Raising a lower bound a few operators at a time: 8 electrons in 6 orbitals of hydrazoic acid with its N2–N3 bond stretched to 2.55 Å

Hydrazoic acid (HN₃, SMILES N=[N+]=[N-], with its heavy atoms numbered from the left), with its N2–N3 bond stretched from 1.12 to 2.55 Å. It lies in the xy plane. Bond lengths in Å: N1–N2 1.19. We keep 8 electrons in 6 atom-centred combinations of RHF/def2-SVP orbitals, and freeze the other 14. They are 1 = p(N2), 2 = p(N3), 3 = pz(N3), 4 = sp(N1), 5 = pz(N1), 6 = pz(N2).

Let a_p and b_p remove an up and a down electron from orbital p, and E_pq = a_p†a_q + b_p†b_q. Then H = Σ h_pq E_pq + ½ Σ (pq|rs) (E_pq E_rs − δ_qr E_ps) is defined by these rounded integrals, with h_pq = h_qp and (pq|rs) = (qp|rs) = (rs|pq). Any others are set to zero. That can drop small repulsion integrals, apart from their mean field, which we add to h. With that and the rounding, this H is only a model of the active space. Energies are in millihartree.
h11 = −2779, h22 = −2522, h33 = −2517, h44 = −3062, h55 = −2938, h66 = −2806, h12 = 41, h14 = −131, h24 = −22, h35 = 2, h36 = 1, h56 = −140
(11|11) = 681, (11|22) = 211, (11|33) = 199, (11|44) = 353, (11|55) = 383, (11|66) = 640, (22|22) = 635, (22|33) = 591, (22|44) = 153, (22|55) = 159, (22|66) = 209, (33|33) = 681, (33|44) = 135, (33|55) = 140, (33|66) = 200, (44|44) = 797, (44|55) = 654, (44|66) = 345, (55|55) = 733, (55|66) = 388, (66|66) = 745
(12|12) = 2, (14|14) = 4, (15|15) = 4, (16|16) = 36, (23|23) = 33, (24|24) = 2, (25|25) = 2, (45|45) = 73, (46|46) = 2, (56|56) = 7
(11|12) = −15, (11|14) = −7, (11|24) = 8, (11|36) = −4, (11|56) = −10, (22|12) = −7, (22|14) = −4, (22|24) = 2, (22|56) = −3, (33|12) = −6, (33|14) = −4, (33|24) = 2, (33|35) = 2, (33|36) = −2, (33|56) = −2, (44|12) = −14, (44|14) = −8, (44|24) = 11, (44|36) = −2, (44|56) = −16, (55|12) = −16, (55|14) = 2, (55|24) = 10, (55|36) = −2, (55|56) = −11, (66|12) = −14, (66|14) = −6, (66|24) = 8, (66|36) = −5, (66|56) = −10
(14|56) = 2, (15|25) = −2, (15|45) = 7, (16|45) = 3, (25|45) = −4, (45|46) = −7

E₀ is the lowest energy of this finite-basis H for 8 electrons with total spin 0. ⟨H⟩ is linear in the moments γ_pq = ⟨E_pq⟩ and Γ(pq|rs) = ⟨E_pq E_rs⟩ − δ_qr γ_ps, the spin-free one- and two-electron reduced density matrices (RDMs). As H is real, we can take the state to be real, with γ_pq = γ_qp and Γ(pq|rs) = Γ(rs|pq) = Γ(qp|sr). Minimizing ⟨H⟩ over all values of the moments that meet a chosen set of necessary conditions is a semidefinite program, and gives a lower bound (the variational 2-RDM method, or bootstrap).

Our operators are the excitations E_pq, the triplet excitations M_pq = √6 b_p†a_q, the singlet pairs S_pq = b_q a_p + b_p a_q, the triplet pairs T_pq = √6 a_q a_p, the hole pairs S† and T†, and c_p = √2 a_p and c†. The square roots only clear fractions. Averaging a state over all directions of its spin leaves γ and Γ unchanged, so we always do so, for trial states too. Then γ and Γ determine the averages of our operators' products. Normal ordering gives
⟨S_pq†S_rs⟩ = Γ(pr|qs) + Γ(ps|qr)
⟨T_pq†T_rs⟩ = Γ(pr|qs) − Γ(ps|qr)
For holes, add 2δ_pq w_rs + 2δ_rs w_pq − δ_ps w_rq − δ_rq w_ps to each Γ(pq|rs), where w = δ − γ.

The N-representability conditions that we impose are:
- Sum rules, two for the number of electrons and one for the total spin: Σ γ_pp = 8, Σ_r Γ(pq|rr) = 7γ_pq and Σ_r Γ(pr|rq) = −2γ_pq.
- Box bounds: 0 ≤ γ_pp ≤ 2, 0 ≤ Γ(pp|qq) ≤ 4, and any other γ is within ±1 and Γ within ±2.
- ⟨A†A⟩ ≥ 0 for each single operator A above.
- The square O†O has ⟨O†O⟩ ≥ 0 for every real combination O of the operators in a chosen basis, so that their moment matrix ⟨A†B⟩ is positive semidefinite. It has a block for each type of operator, and the constant 1 counts as type E. Complete blocks give the P (S, T), Q (S†, T†) and G (E, M) conditions.

This H is small enough to diagonalize, so we do that first. To make a trial state, we take the main kets of the exact lowest state, and optimize and round their amplitudes. This trial state, which we don't normalize, gives an upper bound. In its kets, pq creates the singlet pair a_p†b_q† + a_q†b_p†, and pp creates a_p†b_p†.
ψ = 50|12 33 44 56⟩ + 33|12 33 44 55⟩ + 29|12 33 44 66⟩ − 24|11 24 33 55⟩ − 19|11 24 33 56⟩ + 11|22 33 44 56⟩ + 9|11 33 44 56⟩ − 8|11 24 33 66⟩ + 8|11 33 44 55⟩ + 8|22 33 44 66⟩ + 7|22 33 44 55⟩ + 6|14 22 33 55⟩ + 6|14 22 33 56⟩ + 5|11 33 44 66⟩ + 5|16 25 33 44⟩ + 3|11 22 33 55⟩ − 3|12 33 55 66⟩ + 3|14 22 33 66⟩ + 2|11 22 33 56⟩
Its energy is U ≈ −13391.851, and its correlation energy, counted from the determinant of its most occupied natural orbitals, is 183. The orbitals hold 1.16, 1.02, 2.00, 1.82, 1.10 and 0.90 electrons. By the gap we mean U minus the lower bound, and by a gain or loss a rise or fall of the lower bound. We also solve with complete blocks beforehand, and use that bound and E₀ to judge our progress and decide when to stop.

We start with these operators in the basis:
Complete blocks: E, M
The bound is then −13420.25.

At each step we look for single operators or small groups that would rule out the current minimizer, and shortlist them, mainly by cheap estimates that use ψ. We try each candidate by solving again, and keep the one that raises the bound most per operator. Those that we show or work through are picked afterwards: the winner, and a sample that favours large gains and violations. Choices are made before rounding, and ties or very near ties are broken arbitrarily. Gains, losses and computed bounds follow from the rounded gaps, so a very small gain or loss shows as zero. Moments, matrix entries, weights and other diagnostics are each rounded from unrounded values, so they can disagree in the last digits, or show as zero when small. Numbers are computed in floating point unless they are called proved. Proved bounds are rounded outwards, and the windows between them come from the printed numbers, as do percentages. By the minimizer we mean the optimal moments, taken near their analytic centre if they aren't unique.

The dual solution is a certificate: it writes ⟨H⟩ as the bound plus nonnegative terms, such as weighted squares. A term's slack is its value in ψ, so the slacks add up to the gap and show where the bound, or ψ, falls short. In a tight certificate, an operator's square can therefore have a large weight only if the operator nearly annihilates ψ. A certificate's split into squares isn't unique, so squares that we quote in different places can come from different splits.

Step 1. The gap is 28.40. We try 12 candidates, and show 8.
Terms with most slack, taking at most one from each block: the square of M32 − 0.48 M23 − 0.43 M31 + 0.24 M34 + … with weight 7.6 has 4.3; the square of E45 + 0.47 E16 + 0.29 E54 + 0.27 E61 + … with weight 81 has 4.1.
(a) The minimizer has γ22 = 1.221 (1.02 in ψ), Γ(25|25) = −0.19 (0.00 in ψ; coefficient 2 in ⟨H⟩, counting every term with this moment), γ55 = 1.15, Γ(22|22) = 0.45 and Γ(55|55) = 0.49. For O = S22† + 0.6 S55†,
⟨O†O⟩ = [4 − 4γ22 + 2Γ(22|22)] + 0.36[4 − 4γ55 + 2Γ(55|55)] + 2.4Γ(25|25) = 0.02 + 0.14 − 0.46 = −0.30, against 0.23 in ψ.
Adding S22† and S55† gains 0.20.
(b) The minimizer has Γ(23|23) = −0.32 (0.00 in ψ; coefficient 33 in ⟨H⟩), Γ(33|33) = 1.64 (2.00 in ψ) and γ33 = 1.82. For O = S22† + S33†,
⟨O†O⟩ = [4 − 4γ22 + 2Γ(22|22)] + [4 − 4γ33 + 2Γ(33|33)] + 4Γ(23|23) = 0.02 + 0.00 − 1.28 = −1.26, against 0.06 in ψ.
Adding S22† and S33† gains 7.10.
Gains from other candidates: S22†, S33† and S55† → 7.37; S22†, S33† and S66† → 7.30; S44† and S55† → 5.62; S44† and S66† → 1.69; T14† and T56† → 0.69; T15†, T45† and T46† → 1.62.
We keep S22† and S33†.

In tables, O combines the new operators, and perhaps some already in the basis, so that its square has a negative average at the minimizer.

Step 2. The gap is 21.30. We try 14 candidates, and show 7.
Terms with most slack: the square of E45 + 0.43 E16 + 0.29 E54 + 0.22 E61 + … with weight 92 has 3.9; the square of M21 − 0.51 M24 − 0.37 M22 − 0.24 M44 + … with weight 29 has 2.0.
The off-diagonal moments that lower the minimizer's energy most, relative to ψ, are γ14 = 0.44 (0.37 in ψ; coefficient −262 in ⟨H⟩), Γ(45|45) = −0.14 (−0.02 in ψ; coefficient 73 in ⟨H⟩), Γ(16|16) = −0.17 (0.00 in ψ; coefficient 36 in ⟨H⟩) and Γ(14|44) = 0.44 (0.37 in ψ; coefficient −16 in ⟨H⟩).
The minimizer has Γ(25|25) = −0.18 (0.00 in ψ; coefficient 2 in ⟨H⟩) and γ22 = 1.10 (1.02 in ψ). For A = S22†, B = S55† and C = S56†,
⟨A†A⟩ = 4 − 4γ22 + 2Γ(22|22) = 0.02
⟨A†B⟩ = 2Γ(25|25) = −0.36, ⟨B†B⟩ = 4 − 4γ55 + 2Γ(55|55) = 0.38
⟨A†C⟩ = 2Γ(25|26) = −0.10, ⟨B†C⟩ = −2γ56 + 2Γ(55|56) = −0.70, ⟨C†C⟩ = 2 − γ55 − γ66 + Γ(55|66) + Γ(56|65) = 1.22
So O = A + 0.9B + 0.5C has ⟨O†O⟩ = −0.75, against 0.067 in ψ.
Adding S55† and S56† gains 0.42, and separately they gain 0.27 and 0.05. The new minimizer satisfies this square mainly by moving Γ(25|25) from −0.18 to −0.03.
Other candidates:
add | O | ⟨O†O⟩ | in ψ | gain
S14† | S22† + 0.5 S14† | −0.047 | 0.027 | 0.09
S24† | S22† − 0.4 S24† | −0.035 | 0.0025 | 0.18
S44† | S44† + 0.9 S22† | −0.26 | 0.084 | 0.18
S44†, S55† | S22† + 0.9 S44† + 0.8 S55† | −1.0 | 0.33 | 5.64
S55† | S22† + 0.6 S55† | −0.27 | 0.23 | 0.27
T15†, T45†, T46† | T15† − T46† + 0.9 T45† | −0.14 | 0.009 | 1.15
We keep S44† and S55†. The new certificate has S55† in the square of S44† + 0.23 S55† + 0.03 S33† + …, with weight 77, and its cross terms with S55† supply all of the coefficient 73 of Γ(45|45) in ⟨H⟩.

Step 3. The gap is 15.66. We try 14 candidates, and show 8.
Terms with most slack: the square of E66 + 0.85 E11 − 0.55 E55 − 0.75 + … with weight 140 has 2.7; the square of M21 − 0.5 M24 − 0.39 M22 − 0.3 M44 + … with weight 28 has 2.0.
Off the diagonal, the energy is lowered most by γ14 = 0.43 (0.37 in ψ; coefficient −262 in ⟨H⟩), Γ(16|16) = −0.14 (0.00 in ψ; coefficient 36 in ⟨H⟩) and Γ(45|54) = −1.007 (−0.973 in ψ; coefficient 73 in ⟨H⟩).
The minimizer has Γ(44|44) = 1.52 (1.64 in ψ) and Γ(15|15) = −0.07 (0.00 in ψ; coefficient 4 in ⟨H⟩). For A = S44†, B = S11†, C = S55† and D = S12†,
⟨A†A⟩ = 4 − 4γ44 + 2Γ(44|44) = 0.02
⟨A†B⟩ = 2Γ(14|14) = −0.039, ⟨B†B⟩ = 4 − 4γ11 + 2Γ(11|11) = 0.15
⟨A†C⟩ = 2Γ(45|45) = −0.10, ⟨B†C⟩ = 2Γ(15|15) = −0.14, ⟨C†C⟩ = 4 − 4γ55 + 2Γ(55|55) = 0.43
⟨A†D⟩ = 2Γ(14|24) = −0.11, ⟨B†D⟩ = −2γ12 + 2Γ(11|12) = −0.37, ⟨C†D⟩ = 2Γ(15|25) = −0.04, ⟨D†D⟩ = 2 − γ11 − γ22 + Γ(11|22) + Γ(12|21) = 1.39
So O = A + 0.9B + 0.5C + 0.3D has ⟨O†O⟩ = −0.20, against 0.082 in ψ.
Adding S11† and S12† gains 1.76, and separately they gain 0.41 and 0.61.
Other candidates:
add | O | ⟨O†O⟩ | in ψ | gain
S11†, S12†, S56† | S22† + 0.9 S55† + 0.5 S11† + 0.4 S56† + 0.3 S12† | −0.27 | 0.027 | 2.45
S12† | S22† + 0.3 S55† + 0.2 S12† | −0.058 | 0.043 | 0.61
S24† | S22† − 0.4 S24† + 0.3 S55† | −0.062 | 0.044 | 0.50
S36† | S36† − 0.9 S22† − 0.9 S33† | −0.082 | 0.049 | 0.13
S56† | S22† + S55† + 0.5 S56† | −0.17 | 0.077 | 0.82
S66† | S33† − 0.3 S55† + 0.3 S66† | −0.019 | 0.013 | 0.09
T15†, T45†, T46† | T15† − T46† + 0.8 T45† | −0.062 | 0.018 | 0.40
We keep S11† and S12†. To see why S22† and S12† go together, note that S22†|11 33 44 56⟩ = −S12†|12 33 44 56⟩. These kets have amplitudes 9 and 50 in ψ, so they cancel in S22† + 0.18 S12†. Its square averages to 0.0012 in ψ, against 0.061 for S22† alone. The new certificate has S12† in the square of S44† + 0.59 S22† + 0.28 S55† + 0.2 S12† + …, with weight 30.

Step 4. The gap is 13.90. We try 12 candidates, and show 7.
(a) The minimizer has Γ(33|33) = 1.87 (2.00 in ψ) and Γ(35|36) = 0.06 (0.00 in ψ; coefficient 0 in ⟨H⟩). For A = S33†, B = S55† and C = S56†,
⟨A†A⟩ = 4 − 4γ33 + 2Γ(33|33) = 0.00
⟨A†B⟩ = 2Γ(35|35) = −0.002, ⟨B†B⟩ = 4 − 4γ55 + 2Γ(55|55) = 0.43
⟨A†C⟩ = 2Γ(35|36) = 0.12, ⟨B†C⟩ = −2γ56 + 2Γ(55|56) = −0.73, ⟨C†C⟩ = 2 − γ55 − γ66 + Γ(55|66) + Γ(56|65) = 1.24
So O = A − 0.8B − 0.5C has ⟨O†O⟩ = −0.12, against 0.005 in ψ.
Adding S56† gains 0.69.
(b) The minimizer has Γ(33|33) = 1.87 (2.00 in ψ). For A = S33†, B = S55†, C = S66† and D = S11†,
⟨A†A⟩ = 4 − 4γ33 + 2Γ(33|33) = 0.000
⟨A†B⟩ = 2Γ(35|35) = −0.002, ⟨B†B⟩ = 4 − 4γ55 + 2Γ(55|55) = 0.43
⟨A†C⟩ = 2Γ(36|36) = −0.070, ⟨B†C⟩ = 2Γ(56|56) = 0.499, ⟨C†C⟩ = 4 − 4γ66 + 2Γ(66|66) = 0.78
⟨A†D⟩ = 2Γ(13|13) = −0.005, ⟨B†D⟩ = 2Γ(15|15) = −0.08, ⟨C†D⟩ = 2Γ(16|16) = −0.23, ⟨D†D⟩ = 4 − 4γ11 + 2Γ(11|11) = 0.18
So O = A − 0.4B + 0.4C + 0.3D has ⟨O†O⟩ = −0.043, against 0.030 in ψ.
Adding S66† gains 0.09.
Gains from other candidates: S14† → 0.14; S24† → 0.07; S35† → 0.07; T13† and T23† → 0.94; T23† and T26† → 0.42.
We keep S56†, which puts a singlet pair into pz(N1) and pz(N2). The operator S56† + 1.1 S55† puts an electron into the bonding combination of pz(N2) and pz(N1), φ6 + 1.1φ5 (where φ_p is orbital p), which already holds 1.91 electrons. So its square averages to only 0.18 in ψ, against 1.3 for S56† alone. The new certificate has S56† in the square of S44† + 0.83 S55† + 0.41 S56† − 0.07 S11† + …, with weight 16.

Step 5. The gap is 13.21. We try 12 candidates, and show 9.
Slack in each block or other part of the certificate, leaving out any that rounds to zero: single operators 0.5, E 6.7, M 5.5, S† 0.5.
(a) The minimizer has γ22 = 1.11 (1.02 in ψ). For A = S22†, B = S12† and C = S14†,
⟨A†A⟩ = 4 − 4γ22 + 2Γ(22|22) = 0.0425
⟨A†B⟩ = −2γ12 + 2Γ(12|22) = −0.2421, ⟨B†B⟩ = 2 − γ11 − γ22 + Γ(11|22) + Γ(12|21) = 1.390
⟨A†C⟩ = 2Γ(12|42) = −0.0355, ⟨B†C⟩ = −γ24 + Γ(11|24) + Γ(12|41) = 0.292, ⟨C†C⟩ = 2 − γ11 − γ44 + Γ(11|44) + Γ(14|41) = 0.124
So O = A + 0.2B − 0.2C has ⟨O†O⟩ = −0.0029, against 0.0020 in ψ.
Adding S14† gains 0.25.
(b) The minimizer has γ22 = 1.11 (1.02 in ψ) and Γ(16|16) = −0.10 (0.00 in ψ; coefficient 36 in ⟨H⟩). For A = S66†, B = S22†, C = S11† and D = S56†,
⟨A†A⟩ = 4 − 4γ66 + 2Γ(66|66) = 0.787
⟨A†B⟩ = 2Γ(26|26) = 0.029, ⟨B†B⟩ = 4 − 4γ22 + 2Γ(22|22) = 0.04
⟨A†C⟩ = 2Γ(16|16) = −0.192, ⟨B†C⟩ = 2Γ(12|12) = 0.068, ⟨C†C⟩ = 4 − 4γ11 + 2Γ(11|11) = 0.17
⟨A†D⟩ = −2γ56 + 2Γ(56|66) = −0.971, ⟨B†D⟩ = 2Γ(25|26) = 0.005, ⟨C†D⟩ = 2Γ(15|16) = 0.146, ⟨D†D⟩ = 2 − γ55 − γ66 + Γ(55|66) + Γ(56|65) = 1.22
So O = A − 0.9B + 0.7C + 0.7D has ⟨O†O⟩ = −0.13, against 0.060 in ψ.
Adding S66† gains 0.50.
Gains from other candidates: S24† → 0.07; S35† → 0.11; S36† → 0.07; T13† and T23† → 0.92; T13†, T23† and T34† → 0.97; T15†, T45† and T46† → 0.82; T23† and T26† → 0.40.
We keep S66†, which puts a singlet pair into pz(N2). The operator S66† + 1.1 S56† puts an electron into the bonding combination of pz(N2) and pz(N1), φ6 + 1.1φ5, which already holds 1.91 electrons. So its square averages to only 0.19 in ψ, against 0.85 for S66† alone. The new certificate has S66† in the square of S44† + 0.65 S55† + 0.48 S56† + 0.26 S66† + …, with weight 23.

Step 6. The gap is 12.71. We try 13 candidates, and show 8.
(a) The minimizer has Γ(14|56) = 0.53 (0.44 in ψ; coefficient 4 in ⟨H⟩) and γ66 = 0.932 (0.904 in ψ). For A = T46† and B = T15†,
⟨A†A⟩ = 6 − 3γ44 − 3γ66 + Γ(44|66) − Γ(46|64) = 0.429
⟨A†B⟩ = Γ(14|56) − Γ(16|54) = 0.723, ⟨B†B⟩ = 6 − 3γ11 − 3γ55 + Γ(11|55) − Γ(15|51) = 1.10
So O = A − 0.6B has ⟨O†O⟩ = −0.043, against 0.0050 in ψ.
Adding T15† and T46† gains 0.50.
(b) The minimizer has γ22 = 1.11 (1.02 in ψ). For A = T23† and B = T13†,
⟨A†A⟩ = 6 − 3γ22 − 3γ33 + Γ(22|33) − Γ(23|32) = 0
⟨A†B⟩ = −3γ12 + Γ(12|33) − Γ(13|32) = −0.080, ⟨B†B⟩ = 6 − 3γ11 − 3γ33 + Γ(11|33) − Γ(13|31) = 0.09
So O = A + 0.6B has ⟨O†O⟩ = −0.064, against 0 in ψ.
Adding T13† and T23† gains 0.90.
(c) The minimizer has γ22 = 1.11 (1.02 in ψ). For A = T23†, B = T13† and C = T45†,
⟨A†A⟩ = 6 − 3γ22 − 3γ33 + Γ(22|33) − Γ(23|32) = 0
⟨A†B⟩ = −3γ12 + Γ(12|33) − Γ(13|32) = −0.080, ⟨B†B⟩ = 6 − 3γ11 − 3γ33 + Γ(11|33) − Γ(13|31) = 0.09
⟨A†C⟩ = Γ(24|35) − Γ(25|34) = −0.01, ⟨B†C⟩ = Γ(14|35) − Γ(15|34) = −0.06, ⟨C†C⟩ = 6 − 3γ44 − 3γ55 + Γ(44|55) − Γ(45|54) = 0.22
So O = A + 0.6B + 0.2C has ⟨O†O⟩ = −0.073, against 0.0069 in ψ.
Adding T13†, T23† and T45† gains 1.04.
Gains from other candidates: S14† → 0.30; S24† → 0.11; S35† → 0.09; T13†, T15† and T23† → 1.06; T13†, T16† and T23† → 1.08.
We keep T13† and T23†. Since T13† puts an electron into the nearly full pz(N3), it nearly annihilates ψ, and its square averages to about 0 there. The new certificate has T13† in the square of T23† + 0.17 T13†, with weight 79.

Step 7. The gap is 11.81. We try 16 candidates, and show 7.
add | O | ⟨O†O⟩ | in ψ | gain
S14† | S44† + 0.6 S14† + 0.4 S11† + 0.2 S55† | −0.012 | 0.010 | 0.25
S24† | S22† − 0.5 S24† | −0.017 | 0.0045 | 0.13
S35† | S22† + 0.7 S35† + 0.2 S12† | −0.048 | 0.0008 | 0.04
T15† | T23† + 0.3 T13† − 0.1 T15† | −0.012 | 0.011 | 0.16
T15†, T16†, T46† | T46† − 0.5 T15† + 0.1 T16† | −0.047 | 0.0017 | 1.18
T16† | T23† + 0.4 T13† + 0.1 T16† | −0.014 | 0.014 | 0.18
T34† | T23† + 0.4 T34† | −0.010 | 0 | 0.07
We keep T15†, T16† and T46†. The operator T16† + 2.2 T46† puts an electron into the combination of orbitals φ1 + 2.2φ4, which already holds 1.98 electrons. So its square averages to only 0.18 in ψ, against 1.4 for T16† alone. The new certificate has T16† in the square of T46† − 0.43 T15† + 0.19 T16† + 0.16 T23† + …, with weight 42, and its cross terms with T16† supply −48 of the coefficient −262 of γ14 in ⟨H⟩.

Step 8. The gap is 10.63. We try 16 candidates, and show 6.
Terms with most slack: the square of E55 + 0.86 E44 − 0.54 E66 − 1.64 + … with weight 156 has 1.7; the square of M46 + 0.75 M16 − 0.61 M15 − 0.18 M61 + … with weight 15 has 1.3.
Off the diagonal, the energy is lowered most by γ14 = 0.399 (0.371 in ψ; coefficient −262 in ⟨H⟩), Γ(16|16) = −0.07 (0.00 in ψ; coefficient 36 in ⟨H⟩), Γ(45|54) = −0.997 (−0.973 in ψ; coefficient 73 in ⟨H⟩) and Γ(45|45) = −0.038 (−0.021 in ψ; coefficient 73 in ⟨H⟩).
Gains from some candidates: S11, S56 and S66 → 0.02; S24† → 0.18; S36† → 0.07; T12†, T14† and T56† → 0.36; T24† and T35† → 0.03; T45† → 0.20.
A larger group can help where its members can't. So when progress is slow, we may also add many of a block's operators at once, and repeatedly drop those that the certificate needs least. Of the groups along the way that are small enough for one step (never over 14) and keep over 15% of the gain that the pruning starts with, we take the one that gains most per operator. Blocks that are hardly violated or lack fewer than four operators are left out. A dash means that the operators added gain too little to be worth pruning, or that pruning left no such group.
block | lowest eigenvalue if complete | missing operators | gain from all | group left by pruning | its gain | per operator
S | −0.21 | 21 | 1.30 | S11, S14, S44, S55, S56, S66 | 1.15 | 0.19
S† | −0.043 | 13 | 2.56 | S15†, S16†, S45† | 1.22 | 0.41
T† | −0.071 | 10 | 1.20 | T25†, T45† | 0.43 | 0.22
We keep S15†, S16† and S45†.

Step 9. The gap is 9.41. We try 19 candidates, and show 9.
add | O | ⟨O†O⟩ | in ψ | gain
S11, S56, S66 | S66 − 0.6 S56 + 0.3 S11 | −0.026 | 0.077 | 0.07
S13† | S45† + 0.5 S15† + 0.4 S13† + 0.3 S16† | −0.0030 | 0.0054 | 0.03
S14† | S44† + 0.6 S14† + 0.4 S11† + 0.2 S55† | −0.018 | 0.010 | 0.37
S23† | S23† + 0.9 S45† + 0.3 S15† | −0.023 | 0.0010 | 0.02
S25† | S45† + 0.5 S15† + 0.3 S16† − 0.1 S25† | −0.0036 | 0.0035 | 0.10
S26† | S45† + 0.53 S15† + 0.34 S16† + 0.06 S26† | −0.0018 | 0.0042 | 0.08
S36† | S36† + 0.9 S11† − 0.9 S22† + 0.2 S66† | −0.11 | 0.038 | 0.12
T12†, T36† | T36† + 0.9 T12† | −0.10 | 0.007 | 0.03
T26† | T23† − 0.6 T13† + 0.2 T26† | −0.014 | 0.061 | 0.21
We keep S14†, which puts a singlet pair into p(N2) and sp(N1). The new certificate has S14† in the square of S44† + 0.27 S11† + 0.27 S14† + 0.23 S55† + …, with weight 60, and its cross terms with S14† supply −84 of the coefficient −262 of γ14 in ⟨H⟩.

With 17 operators added, the bound is −13400.89 and the gap is 9.04. We stop here to keep the program small.

Gains from completing one block: S → 1.01; S† → 0.97; T → 0.00; T† → 1.13.
Completing every block, which gives all of P, Q and G, would leave a gap of 6.02. Adding the T1 and T2 conditions as well, ⟨O†O + OO†⟩ ≥ 0 for every cubic O, would leave 1.728.

To see which of the first 8 choices still matter, we take each out of the final basis in turn:
operators | gain when added | loss if removed now
S22†, S33† | 7.10 | 7.21
S44†, S55† | 5.64 | 5.88
S11†, S12† | 1.76 | 2.96
S56† | 0.69 | 1.62
S66† | 0.50 | 0.80
T13†, T23† | 0.90 | 0.73
T15†, T16†, T46† | 1.18 | 0.34
S15†, S16†, S45† | 1.22 | 1.54

Call an orbital full if it holds over 1.5 electrons in ψ, empty if under 0.5, and otherwise half-full. This is what the bound loses when a whole class of operators is taken out of the basis, leaving aside the constant and any linear operators:
block | takes electrons from | puts them into | operators | loss
E | half-full | half-full | 16 | 165.9
E | full | half-full | 8 | 10.13
E | half-full | full | 8 | 9.80
E | full | full | 4 | 69.8
M | half-full | half-full | 16 | 12.50
M | full | half-full | 8 | 2.15
M | half-full | full | 8 | 4.50
M | full | full | 4 | 0.60
S† | – | half-full, half-full | 8 | 18.07
S† | – | full, half-full | 2 | 1.59
S† | – | full, full | 2 | 10.70
T† | – | full, half-full | 3 | 0.91
T† | – | half-full, half-full | 2 | 0.29

A cheaper search takes the candidate with the highest score per operator at each step, without trying the others. Let −v be the lowest eigenvalue that the candidate's block would have at the minimizer, and s the average in ψ of that eigenvector's square. To offset the factors √6, we divide the violations in blocks M, T and T† by 3 before comparing them. From the same start, each score picks up to 13 operators, and stops sooner if it finds no candidate that fits. These are its picks, and the gap after each:
By the violation v: S22† and S33† → 21.30; S55† → 21.03; S44† → 15.66; S56† → 14.84; S11† and S12† → 13.21; S66† → 12.71; S35† → 12.62; S36† → 12.45; S24† → 12.25; S14† → 11.98.
By the relative violation v/(v + s): S13† and S23† → 28.33; S34† → 28.27; S46† → 28.27; S45† → 28.22; S15† → 27.48; S25† → 27.06; T13† and T23† → 26.33; T34† → 26.10; T45† → 26.08; T46† → 26.05; T15† → 25.39.
By their product v²/(v + s): S22† and S33† → 21.30; S55† and S56† → 20.88; S44† → 14.84; S11† and S12† → 13.21; S66† → 12.71; S35† → 12.62; S36† → 12.45; S24† → 12.25; S15† and S45† → 11.12.
The search above left 10.63 after 13 operators.

The sum-of-squares certificate for the conditions that we chose, rounded to rational numbers and verified in exact arithmetic, proves E₀ ≥ −13400.90. These are some of its main squares:
weight | operator | slack
424 | E55 + 0.88 E44 + 0.5 E11 − 3.66 + … | 1.2
265 | E66 + 0.83 E11 + 0.3 E56 − 2.14 + … | 1.3
20 | M41 + 0.66 M55 + 0.47 M65 + 0.39 M11 + … | 1.4
18 | S56† + 0.97 S55† + 0.59 S66† − 0.05 S14† + … | 0.1
9.5 | M56 − 0.67 M55 − 0.6 M65 + 0.38 M66 + … | 0.2
7.3 | M21 + 0.54 M11 + 0.46 M55 + 0.45 M66 + … | 0.4
The operator M41 + 0.4 M11 puts an electron into the combination of orbitals φ4 + 0.4φ1, which already holds 1.98 electrons. So its square averages to only 0.054 in ψ, against 0.50 for M41 alone.

With the trial state, we have proved −13400.90 ≤ E₀ ≤ −13391.85, a window of 9.05, or 4.9% of ψ's correlation energy. Our earlier diagonalization gave E₀ ≈ −13393.27, so the lower bound is off by 7.63 and the upper by 1.42.